One electron on the bare nuclei of C₂H₅NO₂Si (SMILES O=[N+]([O-])/C=C/[SiH3])

The 11 nuclei of C₂H₅NO₂Si are fixed by this idealized Z-matrix, in bohr and degrees:
O1
N2 O1 2.35
O3 N2 2.35 O1 125
C4 N2 2.75 O1 119 O3 180
C5 C4 2.55 N2 120 O1 0
Si6 C5 3.45 C4 124 N2 180
H7 C4 2.05 N2 111 O1 180
H8 C5 2.05 C4 122 N2 0
H9 Si6 2.8 C5 110 C4 120
H10 Si6 2.8 C5 110 C4 −120
H11 Si6 2.8 C5 109 C4 0
One nonrelativistic electron in ℝ³ has H = −½Δ − Σ Zᵢ/rᵢ in atomic units. We enclose the deepest levels of this ion, C₂H₅NO₂Si⁵³⁺.

Bounds are rounded outwards (lower ones down, upper ones up). Percentages come from the printed numbers.

Near a nucleus Z, the other 10 attract by Φ + U₁ + U₂ + …, where the multipole Uₗ has the angular mean square (Mₗrˡ)²/(2l+1), so M₁ is the field. Its 1s level should be near e = −Z²/2 − Φ. Distances are shown rounded, but all sums use them unrounded.
O1: Φ = 7/2.35 + 8/4.17 + 6/4.40 + 6/5.17 + 14/8.61 + 1/6.09 + 1/4.64 + 2×1/9.90 + 1/9.94 ≈ 9.730, so e ≈ −41.730. The fields, 1.3 from N2, 0.46 from O3, 0.31 from C4, 0.22 from C5 and 6 more, combine to M₁ = 2.20; M₂ = 0.647 and M₃ = 0.241.
N2: Φ = 2×8/2.35 + 6/2.75 + 6/4.59 + 14/7.86 + 1/3.98 + 1/5.05 + 2×1/9.45 + 1/8.56 ≈ 12.857, so e ≈ −37.357. The fields, 1.4 from O1, 1.4 from O3, 0.79 from C4, 0.28 from C5 and 6 more, combine to M₁ = 0.185; M₂ = 0.875 and M₃ = 0.502.
O3: Φ = 8/4.17 + 7/2.35 + 6/4.33 + 6/6.65 + 14/9.64 + 1/4.52 + 1/7.37 + 2×1/11.3 + 1/9.79 ≈ 9.273, so e ≈ −41.273. The fields, 1.3 from N2, 0.46 from O1, 0.32 from C4, 0.15 from Si6 and 6 more, combine to M₁ = 2.25; M₂ = 0.680 and M₃ = 0.245.
Si6: Φ = 8/8.61 + 7/7.86 + 8/9.64 + 6/5.31 + 6/3.45 + 1/5.91 + 1/4.68 + 3×1/2.8 ≈ 6.972, so e ≈ −104.972. The fields, 0.50 from C5, 0.21 from C4, 0.13 from H9, 0.13 from H10 and 6 more, combine to M₁ = 0.941; M₂ = 0.177 and M₃ = 0.079.

Cutting space into disjoint balls and their exterior, with Neumann conditions, lowers every level. For a nucleus alone in a ball of radius d, the slopes of hydrogen's regular s and p solutions at Zd give floors, in units of Z²: Si (d = 1) has its first two levels above −0.501×196 and −0.127×196; O (d = 0.7) has its first two levels above −0.503×64 and −0.181×64; N (d = 0.8) has its first two levels above −0.503×49 and −0.181×49; C (d = 0.7) has no level under −0.522×36; H (d = 0.6) has no level under −2.557. In C4's ball the others attract by at most Σ Z/(distance − 0.7) ≈ 8/3.70 + 7/2.05 + 8/3.63 + 6/1.85 + 14/4.61 + 1/1.35 + 1/3.33 + 2×1/6.44 + 1/5.11, which rounds up to 15.7. The exterior's potential is harmonic, so it is lowest on some ball's surface. For each ball, here are that attraction, the floors under its first two levels, and the floor under the potential on its surface.
ball | others | first | second | surface
O1 | 12.1 | −44.3 | −23.7 | −23.6
N2 | 17.9 | −42.6 | −26.8 | −26.7
O3 | 11.5 | −43.7 | −23.1 | −23.0
C4 | 15.7 | −34.5 | – | −24.3
C5 | 15.0 | −33.8 | – | −23.6
Si6 | 9.0 | −107.2 | −33.9 | −23.0
H7 (the worst H) | 14.8 | −17.4 | – | −16.5
So at most 4 levels lie under ρ = −34.5, set by C4's first level, and the ground energy is at least −107.2, against −1458 for the united atom. The balls tried give no ρ a full hartree above the 1s levels of C, so those aren't enclosed.

With that count, Temple's lower bound lies about σ²/(−34.5 − e) under the energy of a trial function with variance σ². A plain 1s has σ² ≈ M₁²/Z² + 9M₂²/2Z⁴ + 45M₃²/Z⁶. The factor 1 + Σ Uₗ(1/(lZ²) + r/((l+1)Z)), over l ≤ L, cancels those multipoles and gains about 9M₁²/4Z⁴ + 15M₂²/2Z⁶ + 525M₃²/8Z⁸.
O1: σ² ≈ 2.20²/64 + 0.647²/910 + 0.241²/5825 ≈ 0.076, and with every remainder bounded it is at most 0.077, costing 0.077/7.23 = 0.011. Polarizing gains 0.0027 + 1.2×10⁻⁵ + 2.3×10⁻⁷, and leaves σ² ≤ 0.00073, 7.3×10⁻⁵, 5.7×10⁻⁵ for L = 1, 2, 3.
N2: σ² ≈ 0.185²/49 + 0.875²/534 + 0.502²/2614 ≈ 0.0022, and with every remainder bounded it is at most 0.0023, costing 0.0023/2.86 = 0.00080. Polarizing gains 3.2×10⁻⁵ + 4.9×10⁻⁵ + 2.9×10⁻⁶, and leaves σ² ≤ 0.0016, 0.00012, 5.8×10⁻⁶ for L = 1, 2, 3.
O3: σ² ≈ 2.25²/64 + 0.680²/910 + 0.245²/5825 ≈ 0.080, and with every remainder bounded it is at most 0.080, costing 0.080/6.77 = 0.012. Polarizing gains 0.0028 + 1.3×10⁻⁵ + 2.3×10⁻⁷, and leaves σ² ≤ 0.00081, 7.9×10⁻⁵, 6.3×10⁻⁵ for L = 1, 2, 3.
Si6: σ² ≈ 0.941²/196 + 0.177²/8537 + 0.079²/167323 ≈ 0.0045, and with every remainder bounded it is at most 0.0046, costing 0.0046/70.5 = 6.5×10⁻⁵. Polarizing gains 5.2×10⁻⁵ + 3.1×10⁻⁸ + 2.8×10⁻¹⁰, and leaves σ² ≤ 4.1×10⁻⁶, 5.9×10⁻⁸, 2.0×10⁻⁸ for L = 1, 2, 3.

Lehmann's method treats the 4 functions together: if (H−λ)(H−ρ) is negative on the span of m of them, m levels lie between λ and ρ. Terms between sites are bounded by Cauchy–Schwarz. This and Ritz's upper bounds take 0.5 s of interval arithmetic. The table has each level's enclosure without polarization, its widths before rounding as L grows, and the best enclosure.
level | near | L=0 | widths at L=1, 2, 3 | best | width/Φ
1 | Si6 | [−104.971798, −104.971732] | 6×10⁻⁸, 8×10⁻¹⁰, 3×10⁻¹⁰ | [−104.971784593, −104.971784592] | 1×10⁻⁸%
2 | O1 | [−41.741, −41.730] | 0.0001, 9×10⁻⁶, 7×10⁻⁶ | [−41.733033, −41.733026] | 7×10⁻⁵%
3 | O3 | [−41.285, −41.273] | 0.0001, 1×10⁻⁵, 8×10⁻⁶ | [−41.275855, −41.275846] | 0.0001%
4 | N2 | [−37.35764, −37.35683] | 0.0006, 4×10⁻⁵, 2×10⁻⁶ | [−37.356917, −37.356914] | 2×10⁻⁵%

The O levels spread over at least 0.457, from O1 up to O3. To more digits O3's e is in [−41.2730344, −41.2730343], so level 3 lies between 0.00281 and 0.00283 below it. The balls' −107.2 was 2.1% too low.